Charge transfer with four strictly correlated electrons on 7 sites of a triangular lattice

A finite lattice model has four electrons, at most two per site. Along two unit vectors at 60°, the sites are A (0,0), B (1,0), C (2,0), D (0,1), E (1,1), F (2,1), G (0,2):

  A B C
   D E F
    G

The gate-screened pair energy 120(1/r − 1/√(r² + 36)) is rounded to w = 100, 50, 41, 27 at squared distances r² = 1, 3, 4, 7. A pair on one site has w = 200. For 0 ≤ x ≤ 1 the mean occupations are ρ = A 0.3, B 0.4, C x, D 1.4 − x, E 0.5, F 1.4 − x, G x. A plan is a mixture of configurations (lists of occupied sites) with these means, and V(x) is the least mean repulsion of any plan.

The pair energies are
    A   B   C   D   E   F   G
A 200 100  41 100  50  27  41
B     200 100 100 100  50  50
C         200  50 100 100  41
D             200 100  41 100
E                 200 100 100
F                     200  50
G                         200

Lower bounds. For a potential u on the sites, let c be the least of repulsion minus summed u over the 161 configurations. Averaging over a plan gives V(x) ≥ c + Σ u_i ρ_i(x), a line of slope u_C + u_G − u_D − u_F. Each u below is optimal at the stated x, and a configuration that attains c is in brackets.
1. At x = 0, u = (0, 73, 23, 155, 114, 105, 14) has c = 418 − 374 = 44 (ADEF) and Σuρ = 450.2 − 223x, so V ≥ 494.2 − 223x.
2. At x = 1, u = (0, 118, 109, 109, 159, 59, 59) has c = 373 − 327 = 46 (ACEG) and Σuρ = 361.9, so V ≥ 407.9.
3. Lines 1 and 2 cross at x ≈ 0.39, where u = (0, 73, 64, 123, 123, 114, 23) has c = 359 − 301 = 58 (ACDF) and Σuρ = 422.5 − 150x, so V ≥ 480.5 − 150x.
4. Lines 1 and 3 cross at x ≈ 0.19, where u = (0, 73, 64, 155, 155, 146, 55) has c = 418 − 456 = −38 (ADEF) and Σuρ = 528.1 − 182x, so V ≥ 490.1 − 182x.
5. Lines 2 and 3 cross at x ≈ 0.48, where u = (0, 73, 64, 82, 123, 50, 23) has c = 359 − 196 = 163 (ACDF) and Σuρ = 275.5 − 45x, so V ≥ 438.5 − 45x.
6. Lines 2 and 5 cross at x = 0.68, where u = (0, 82, 73, 82, 123, 50, 23) has c = 359 − 205 = 154 (ACDF) and Σuρ = 279.1 − 36x, so V ≥ 433.1 − 36x.

Upper bounds. At both ends, and wherever the highest line changes, a plan attains it:
x = 0: 0.3 ADEF + 0.3 DDFF + 0.2 BDEF + 0.1 BDDF + 0.1 BDFF costs 0.3·418 + 0.3·564 + 0.2·491 + 0.1·532 + 0.1·482 = 494.2.
Lines 1 and 4, x = 4.1/41 = 0.1: 0.3 ADEF + 0.2 BDEF + 0.2 DDFF + 0.1 BDFF + 0.1 BDFG + 0.1 CDDF costs 0.3·418 + 0.2·491 + 0.2·564 + 0.1·482 + 0.1·391 + 0.1·482 = 471.9.
Lines 4 and 3, x = 9.6/32 = 0.3: 0.3 ADEF + 0.2 BDEF + 0.2 CDFG + 0.1 BDFF + 0.1 BDFG + 0.1 CDDF costs 0.3·418 + 0.2·491 + 0.2·382 + 0.1·482 + 0.1·391 + 0.1·482 = 435.5.
Lines 3 and 5, x = 42/105 = 0.4: 0.3 BDEF + 0.3 CDFG + 0.2 ADEF + 0.1 ACDF + 0.1 BDFG costs 0.3·491 + 0.3·382 + 0.2·418 + 0.1·359 + 0.1·391 = 420.5.
Lines 5 and 6, x = 5.4/9 = 0.6: 0.3 BDEF + 0.3 CDFG + 0.2 ACEG + 0.1 ACDF + 0.1 BDFG costs 0.3·491 + 0.3·382 + 0.2·373 + 0.1·359 + 0.1·391 = 411.5.
Lines 6 and 2, x = 25.2/36 = 0.7: 0.3 ACEG + 0.3 CDFG + 0.2 BDEF + 0.1 BCDF + 0.1 BDFG costs 0.3·373 + 0.3·382 + 0.2·491 + 0.1·441 + 0.1·391 = 407.9.
x = 1: 0.3 ACEG + 0.3 CDFG + 0.2 BCEG + 0.1 BCDG + 0.1 BCFG costs 0.3·373 + 0.3·382 + 0.2·491 + 0.1·441 + 0.1·391 = 407.9.
Mixing neighbouring plans attains it in between, so V is exact throughout. Its greatest sag below its end-to-end chord is 39.18, and relative to that the largest gap was 37% with 2 lines, 23% with 3 or 4 and 1.8% with 5.

At a kink two potentials are optimal, so their difference stops a combination of counts n from fluctuating:
x | slope | in every optimal plan
0.1 | −223 → −182 | n(ABD) = 2
0.3 | −182 → −150 | n(ABC) = 1
0.4 | −150 → −45 | 64n(F) + 41n(D) = 105
0.6 | −45 → −36 | n(BC) = 1
0.7 | −36 → 0 | 4n(A) + 3n(F) + n(D) = 4, and also n(AD) = 1
For any bias b between −150 and −45, V(x) − bx is least at x = 0.4.